H in a slab of width 1.2 and in a magnetic field of 6: a lower bound from the local energy, built term by term

An electron moves at distance r from a nucleus of charge 1 fixed at the origin. A magnetic field of strength 6 is parallel to z. In the symmetric gauge, and with spin left out, it adds 6²/8 times the squared distance from the axis. A hard wall confines it to −0.6 ≤ z ≤ 0.6. E is the lowest level with angular momentum 0 about the z axis. In atomic units
  H = −∇²/2 + V, with V = 9(r² − z²)/2 − 1/r.
A large variational calculation gives E ≈ 3.91212 (computed). The task is to prove a lower bound without a basis set.

The configurations are |z| ≤ r with −0.6 ≤ z ≤ 0.6. The lowest state is unique and has no nodes, so it is a function of r and z that is even in z. With Δ = ∇²,
  |∇r|² = 1, |∇z|² = 1, ∇r·∇z = z/r, Δr = 2/r, Δz = 0.

The local energy of φ = exp(−S) is
  W = Hφ/φ = V + ΔS/2 − |∇S|²/2.
For any state ψ of this form, integration by parts gives ⟨ψ|H − W|ψ⟩ = ∫|∇ψ − ψ∇φ/φ|²/2 ≥ 0, so E ≥ inf W (Barta's inequality). Here S must be finite inside the region. It may have cusps, but no kink across a surface, which would add a delta function to W. W is concave in the coefficients of S, so optimizing them is a convex problem with one constraint for each configuration, and only a few constraints are active. Adding a multiple of f to S changes W at the rate Δf/2 − ∇S·∇f. It can raise the best bound by at most its coefficient times the sum of these rates, weighted by the active constraints' Lagrange multipliers. Limits are for ε → 0⁺. Where W diverges, the constraint is that its leading coefficient is not negative, and the rates are those of that coefficient. The rates use the printed coefficients. Multipliers and optimized values are only computed. The multipliers add up to 1, apart from those where W diverges, and negligible ones are left out. “Proved” means that W ≥ the bound, with its denominators cleared, was verified rigorously for all configurations by Bernstein subdivision. Proved bounds are rounded down, and the gaps and their percentages come from the bounds and E as printed.

Start with S = αr + β ln(0.36 − z²), for which
  W = (α − 1)/r + 9(r² − z²)/2 − α²/2 − β/(0.36 − z²) + 2αβz²/(r(0.36 − z²)) − 2(β² + β)z²/(0.36 − z²)².
With β = −0.4 and α = 2, E ≥ 1.1 is proved, which leaves a gap of 2.8 to the computed E.
At the optimum, the active constraint is:
  (1) r = 0.346, z = 0.346 (along +z): multiplier 1
Constraint (1) lies on r = z, where
  W = (α − 1)/z − 25β/(9 − 25z²) − 1250βz²/(9 − 25z²)² − (α − 50βz/(9 − 25z²))²/2.

Each new term comes from a scan of simple ones, with constants sized from the variational wave function. Every candidate in turn is added, with all the coefficients roughly optimized, and one is picked by how much of the gap it closes, with a penalty for a long Δf. The other candidates shown are sampled afterwards, favouring those that gain, but leaving out any that beat it or nearly tie. Pairs of the candidates shown are tried too, though some may be skipped. A pair is kept only if it looks clearly better than those tried that include the term picked and have no tiny coefficient. The search also tries dropping a term that it added earlier, or changing any constant in it. These tries are reported only when they are adopted.

Round 1. About 45 candidates are tried for a term γf, including these:
  f = (r² − z²)/(2 + r)², Δf = 4/(2 + r)² − 12r/(2 + r)³ + 12z²/(r(2 + r)³) + 6r²/(2 + r)⁴ − 6z²/(2 + r)⁴.
  f = z²/r, Δf = 2/r − 4z²/r³.
  f = (r² − z²)/(1 + r²), Δf = 4/(1 + r²) − 14r²/(1 + r²)² + 14z²/(1 + r²)² + 8r⁴/(1 + r²)³ − 8r²z²/(1 + r²)³.
  f = (r² − z²)/(0.3 + r²), Δf = 4/(0.3 + r²) − 14r²/(0.3 + r²)² + 14z²/(0.3 + r²)² + 8r⁴/(0.3 + r²)³ − 8r²z²/(0.3 + r²)³.
  f = r² − z², Δf = 4.
  f = z⁴/(0.2 + r)², Δf = 12z²/(0.2 + r)² − 20z⁴/(r(0.2 + r)³) + 6z⁴/(0.2 + r)⁴.
With all the coefficients optimized again:
  f | rate at (1) | best γ | bound
  (r² − z²)/(2 + r)² | 0.36 | 6.7 | 3.03
  z²/r | −6.0 | −0.35 | 2.43
  (r² − z²)/(1 + r²) | 1.8 | 1.2 | 2.91
  (r² − z²)/(0.3 + r²) | 4.8 | 0.35 | 2.39
  r² − z² | 2 | 1.2 | 3.47
  z⁴/(0.2 + r)² | −0.85 | −1.0 | 1.62
Keep r² − z², so that S = αr + β ln(0.36 − z²) + γ(r² − z²).
With γ = 1.22, β = −0.9 and α = 1, E ≥ 3.46 is proved, which leaves a gap of 0.45.
At the optimum, the active constraints are:
  (1) r = 0.345, z = 0.345 (along +z): multiplier 0.58
  (2) r = 0.8, z = 0 (at 90° to +z): multiplier 0.42
  (3) r = ε, z = 0 (at the origin, at 90° to +z): εW → α − 1, multiplier 1.1
Constraint (2) lies on z = 0, where
  W = (α − 1)/r + 2γ − 25β/9 + 9r²/2 − (α + 2γr)²/2.

Round 2. About 45 candidates are tried for a term δf, including these:
  f = 1/(0.5 + r + z) + 1/(0.5 + r − z), Δf = −2/(r(0.5 + r + z)²) + 4/(0.5 + r + z)³ + 4z/(r(0.5 + r + z)³) − 2/(r(0.5 + r − z)²) + 4/(0.5 + r − z)³ − 4z/(r(0.5 + r − z)³).
  f = ln(0.1 + r² − z²), Δf = 40/(1 + 10r² − 10z²)².
  f = r², Δf = 6.
  f = z⁴/(0.5 + r)², Δf = 12z²/(0.5 + r)² − 20z⁴/(r(0.5 + r)³) + 6z⁴/(0.5 + r)⁴.
  f = z⁴/(0.2 + r)².
  f = z²/(0.5 + r)², Δf = 2/(0.5 + r)² − 12z²/(r(0.5 + r)³) + 6z²/(0.5 + r)⁴.
  f = (r² − z²)/(0.2 + r), Δf = 10(2r + 5r² + 15z² + 50rz²)/(r(1 + 5r)³).
With all the coefficients optimized again:
  f | rates at (1), (2), (3) | weighted sum | best δ | bound
  1/(0.5 + r + z) + 1/(0.5 + r − z) | −6.2, 3.8, −8 | −11 | −0.035 | 3.74
  ln(0.1 + r² − z²) | 20, −6.0, 0 | 9.1 | 0.026 | 3.59
  r² | 0.53, −1.7, 0 | −0.41 | −0.27 | 3.56
  z⁴/(0.5 + r)² | −0.25, 0, 0 | −0.15 | −1.2 | 3.57
  z⁴/(0.2 + r)² | −1.0, 0, 0 | −0.58 | −0.38 | 3.65
  z²/(0.5 + r)² | −3.4, 0.59, 0 | −1.7 | −0.19 | 3.64
  (r² − z²)/(0.2 + r) | 3.7, −2.6, 0 | 1.1 | 0.096 | 3.51
Keep 1/(0.5 + r + z) + 1/(0.5 + r − z), so that S = αr + β ln(0.36 − z²) + γ(r² − z²) + δ(1/(0.5 + r + z) + 1/(0.5 + r − z)).
With δ = −0.035, γ = 1.3, β = −1 and α = 0.786, E ≥ 3.74 is proved, which leaves a gap of 0.17.
At the optimum, the active constraints are:
  (1) r = 0.67, z = 0 (at 90° to +z): multiplier 0.55
  (2) r = 0.17, z = 0 (at 90° to +z): multiplier 0.28
  (3) r = 0.444, z = 0.444 (along +z): multiplier 0.17
  (4) r = 0.6, z = 0.6 − ε (at the wall, along +z): ε²W → −β²/2 − β/2, multiplier 0.13

Round 3. About 45 candidates are tried for a term ηf, including these:
  f = z²/r.
  f = ln(0.1 + z²), Δf = 2/(0.1 + z²) − 4z²/(0.1 + z²)².
  f = (r² − z²)/(0.2 + r)², Δf = 4/(0.2 + r)² − 12r/(0.2 + r)³ + 12z²/(r(0.2 + r)³) + 6r²/(0.2 + r)⁴ − 6z²/(0.2 + r)⁴.
  f = z⁴/(0.2 + r), Δf = 12z²/(0.2 + r) − 10z⁴/(r(0.2 + r)²) + 2z⁴/(0.2 + r)³.
With all the coefficients optimized again:
  f | rates at (1), (2), (3), (4) | weighted sum | best η | bound
  z²/r | 1.5, 5.9, −8.5, 0 | 1.0 | 0.024 | 3.757
  ln(0.1 + z²) | 10, 10, −20, 0 | 4.9 | 0.016 | 3.797
  (r² − z²)/(0.2 + r)² | −2.2, −2.8, 4.8, 0 | −1.2 | −0.017 | 3.755
  z⁴/(0.2 + r) | 0, 0, −1.9, 0 | −0.32 | −0.16 | 3.759
Keep ln(0.1 + z²), so that S = αr + β ln(0.36 − z²) + γ(r² − z²) + δ(1/(0.5 + r + z) + 1/(0.5 + r − z)) + η ln(0.1 + z²).
With η = 0.016, δ = −0.047, γ = 1.356, β = −1 and α = 0.725, E ≥ 3.795 is proved, which leaves a gap of 0.12.
At the optimum, the active constraints are:
  (1) r = 0.333, z = 0.189 (at 55° to +z): multiplier 0.44
  (2) r = 0.91, z = 0.11 (at 83° to +z): multiplier 0.27
  (3) r = 0.173, z = 0 (at 90° to +z): multiplier 0.15
  (4) r = 0.42, z = 0.42 (along +z): multiplier 0.14
  (5) r = 0.6, z = 0.6 − ε (at the wall, along +z): ε²W → −β²/2 − β/2, multiplier 1.4

Round 4. About 40 candidates are tried for a term ζf, including these:
  f = z²/r.
  f = r(r² − z²)/(0.5 + r), Δf = 4(5r² − 3z² + 12r³ − 4rz² + 8r⁴)/(r(1 + 2r)³).
  f = z⁴/(0.2 + r)².
  f = (r² − z²)/(0.5 + r), Δf = 8(r + r² + 3z² + 4rz²)/(r(1 + 2r)³).
  f = ln(0.1 + r² − z²).
With all the coefficients optimized again:
  f | rates at (1), (2), (3), (4), (5) | weighted sum | best ζ | bound
  z²/r | −0.107, 0.934, 5.78, −7.78, 0 | −0.017 | no gain (meaning under about 1% of what is left to gain)
  r(r² − z²)/(0.5 + r) | 0.78, −2.6, 0.87, 0.91, 0 | −0.10 | −0.092 | 3.802
  z⁴/(0.2 + r)² | 0.43, 0.056, 0, −2.5, 0 | −0.15 | no gain
  (r² − z²)/(0.5 + r) | 0.82, −2.4, 1.3, 2.2, 0 | 0.22 | 0.046 | 3.802
  ln(0.1 + r² − z²) | 1.9, −6.1, 8.1, 20, 0 | 3.2 | 0.0080 | 3.811
Keep ln(0.1 + r² − z²), so that S = αr + β ln(0.36 − z²) + γ(r² − z²) + δ(1/(0.5 + r + z) + 1/(0.5 + r − z)) + η ln(0.1 + z²) + ζ ln(0.1 + r² − z²).
With ζ = 0.008, η = 0.014, δ = −0.035, γ = 1.33, β = −1 and α = 0.751, E ≥ 3.809 is proved, which leaves a gap of 0.10.
At the optimum, the active constraints are:
  (1) r = 0.376, z = 0.216 (at 55° to +z): multiplier 0.49
  (2) r = 0.73, z = 0.12 (at 81° to +z): multiplier 0.39
  (3) r = 0.097, z = 0 (at 90° to +z): multiplier 0.07
  (4) r = 0.45, z = 0.45 (along +z): multiplier 0.05
  (5) r = 0.6, z = 0.6 − ε (at the wall, along +z): ε²W → −β²/2 − β/2, multiplier 2.4

Round 5. About 40 candidates are tried for a term κf, including these:
  f = z⁴, Δf = 12z².
  f = r(r² − z²)/(2 + r), Δf = 4(10r² − 6z² + 6r³ − 2rz² + r⁴)/(r(2 + r)³).
  f = z⁴/(2 + r), Δf = 12z²/(2 + r) − 10z⁴/(r(2 + r)²) + 2z⁴/(2 + r)³.
  f = ln(0.2 + r), Δf = 2/(r(0.2 + r)) − 1/(0.2 + r)².
  f = ln(0.1 + r²), Δf = 6/(0.1 + r²) − 4r²/(0.1 + r²)².
  f = z²/(2 + r)², Δf = 2/(2 + r)² − 12z²/(r(2 + r)³) + 6z²/(2 + r)⁴.
With all the coefficients optimized again:
  f | rates at (1), (2), (3), (4), (5) | weighted sum | best κ | bound
  z⁴ | 0.20, 0.081, 0, −1.2, 0 | 0.070 | no gain
  r(r² − z²)/(2 + r) | 0.34, −0.39, 0.21, 0.37, 0 | 0.048 | 0.13 | 3.815
  z⁴/(2 + r) | 0.082, 0.029, 0, −0.51, 0 | 0.026 | no gain
  ln(0.2 + r) | −0.949, −2.14, 24.9, −7.83, 0 | 0.052 | no gain
  ln(0.1 + r²) | 0.29, −4.4, 24, −14, 0 | −0.59 | −0.060 | 3.830
  z²/(2 + r)² | −0.000303, 0.106, 0.227, −0.801, 0 | 0.017 | 0.55 | 3.815
Keep ln(0.1 + r²), so that S = αr + β ln(0.36 − z²) + γ(r² − z²) + δ(1/(0.5 + r + z) + 1/(0.5 + r − z)) + η ln(0.1 + z²) + ζ ln(0.1 + r² − z²) + κ ln(0.1 + r²).
With κ = −0.06, ζ = 0.04, η = 0.008, δ = −0.001, γ = 1.212, β = −0.997 and α = 1.014, E ≥ 3.827 is proved, which leaves a gap of 0.085.

In all, S = 1.014r − 0.997 ln(0.36 − z²) + 1.212(r² − z²) − 0.001(1/(0.5 + r + z) + 1/(0.5 + r − z)) + 0.008 ln(0.1 + z²) + 0.04 ln(0.1 + r² − z²) − 0.06 ln(0.1 + r²)
gives E ≥ 3.827. The gap is 3.0% of the first one. Optimized, all the terms give 3.830, and leaving out one that was added earlier would give:
  without r² − z²: 3.18
  without 1/(0.5 + r + z) + 1/(0.5 + r − z): 3.829
  without ln(0.1 + z²): 3.803
  without ln(0.1 + r² − z²): 3.800